Spectral gap of a quantum graph with ten vertices and twelve wires

The wires are AC, AG, BD, BF, DE, DG, EF, GJ of length 1; AB, CF, CH, EI of length 3. The Hamiltonian is −d²/dx², with ψ continuous and outgoing slopes that add up to zero at each vertex, so λ₁ = 0. Bound the gap λ₂. Does an extra wire raise it or lower it?

Bounds are rounded outwards (lower ones down, upper ones up). Percentages and ratios come from the printed bounds.

Cutting CH, EI or GJ disconnects the graph, so rearrangement compares it only with an interval of the same length 20 (Nicaise): λ₂ ≥ π²/400 ≥ 0.0246.

From above, take ψ linear on each wire, with A = 2, B = −2, C = 5, D = −2, E = −4, F = −2, G = 0, H = 12, I = −11, J = 0.

wire | ℓ | ∫ψ′² | ∫ψ | ∫ψ²
AB | 3 | 16/3 | 0 | 4
AC | 1 | 9 | 7/2 | 13
AG | 1 | 4 | 1 | 4/3
BD | 1 | 0 | −2 | 4
BF | 1 | 0 | −2 | 4
CF | 3 | 49/3 | 9/2 | 19
CH | 3 | 49/3 | 51/2 | 229
DE | 1 | 4 | −3 | 28/3
DG | 1 | 4 | −1 | 4/3
EF | 1 | 4 | −3 | 28/3
EI | 3 | 49/3 | −45/2 | 181
GJ | 1 | 0 | 0 | 0
all | 20 | 238/3 | 1 | 1426/3

With its mean removed, λ₂ ≤ (238/3)/(1426/3 − 1²/20) = 4760/28517 ≤ 0.1670.

On all such functions, ∫ψ′² − 0.15∫ψ² has the diagonal (2.083, 2.083, 1.317, 2.85, 2.083, 2.083, 2.85, 0.1833, 0.1833, 0.95) and the off-diagonals −1.025 for ℓ = 1 and −0.4083 for ℓ = 3. Of its pivots 2.08, 2.00, 0.792, 2.31, 1.63, 0.062, −20.9, 0.220, 0.057, 0.602, one is negative, so these functions' gap exceeds 0.15. The rest of a general ψ vanishes at the vertices, adds its energy without a cross term, and costs at least π²/9. By Cauchy–Schwarz, 1/λ₂ ≤ 1/0.15 + 9/π², so λ₂ ≥ 0.1319. Dividing the wires into equal elements, the same two arguments give:

length | nodes | lower | upper | width/upper | time
1 | 18 | 0.1489 | 0.1513 | 1.6% | 2 ms
1/2 | 38 | 0.14923 | 0.14980 | 0.38% | 2 ms
1/4 | 78 | 0.14930 | 0.14945 | 0.10% | 4 ms
1/8 | 158 | 0.149326 | 0.149363 | 0.025% | 10 ms

On a wire of length ℓ, a solution of energy k² is fixed by its end values, which allows an exact count. The number of levels below k² is Σ⌊kℓ/π⌋ plus the number of negative Gaussian pivots of the vertex matrix with diagonal Σ cot kℓ and off-diagonals −1/sin kℓ.

Here every kℓ is below π, so only the pivots count.

k | pivots, A to J | count
0.38643 | 5.35, 5.13, 1.96, 5.96, 4.17, −0.087, 120, 0.485, 0.00061, 0.153 | 1
0.38644 | 5.35, 5.13, 1.96, 5.96, 4.17, −0.087, 120, 0.485, 0.00051, −0.099 | 2

The count alone gives 0.1493281 ≤ λ₂ ≤ 0.1493359, and its lower bound is 6.1 times the first one.

An extra wire adds both a connection and some length. The same count is repeated for four of the 45 pairs of vertices, starting where the trial ψ differs most.

added | ℓ | trial ψ at its vertices | new λ₂ ≥ | new λ₂ ≤ | change of midpoint
HI | 1 | 12, −11 | 0.21352 | 0.21353 | +43%
HI | 3 | 12, −11 | 0.14844 | 0.14845 | −0.59%
HI | 8 | 12, −11 | 0.076175 | 0.076176 | −49%
BI | 1 | −2, −11 | 0.16366 | 0.16367 | +9.6%
BI | 3 | −2, −11 | 0.14437 | 0.14438 | −3.3%
BI | 8 | −2, −11 | 0.087169 | 0.087170 | −42%
AB | 1 | 2, −2 | 0.15977 | 0.15978 | +7.0%
AB | 3 | 2, −2 | 0.15433 | 0.15434 | +3.4%
AB | 8 | 2, −2 | 0.14793 | 0.14794 | −0.94%
DG | 1 | −2, 0 | 0.15268 | 0.15269 | +2.2%
DG | 3 | −2, 0 | 0.14939 | 0.14940 | +0.04%
DG | 8 | −2, 0 | 0.12714 | 0.12715 | −15%

Among these, the largest rise is 43%, for HI of length 1, and the largest fall is 49%, for HI of length 8.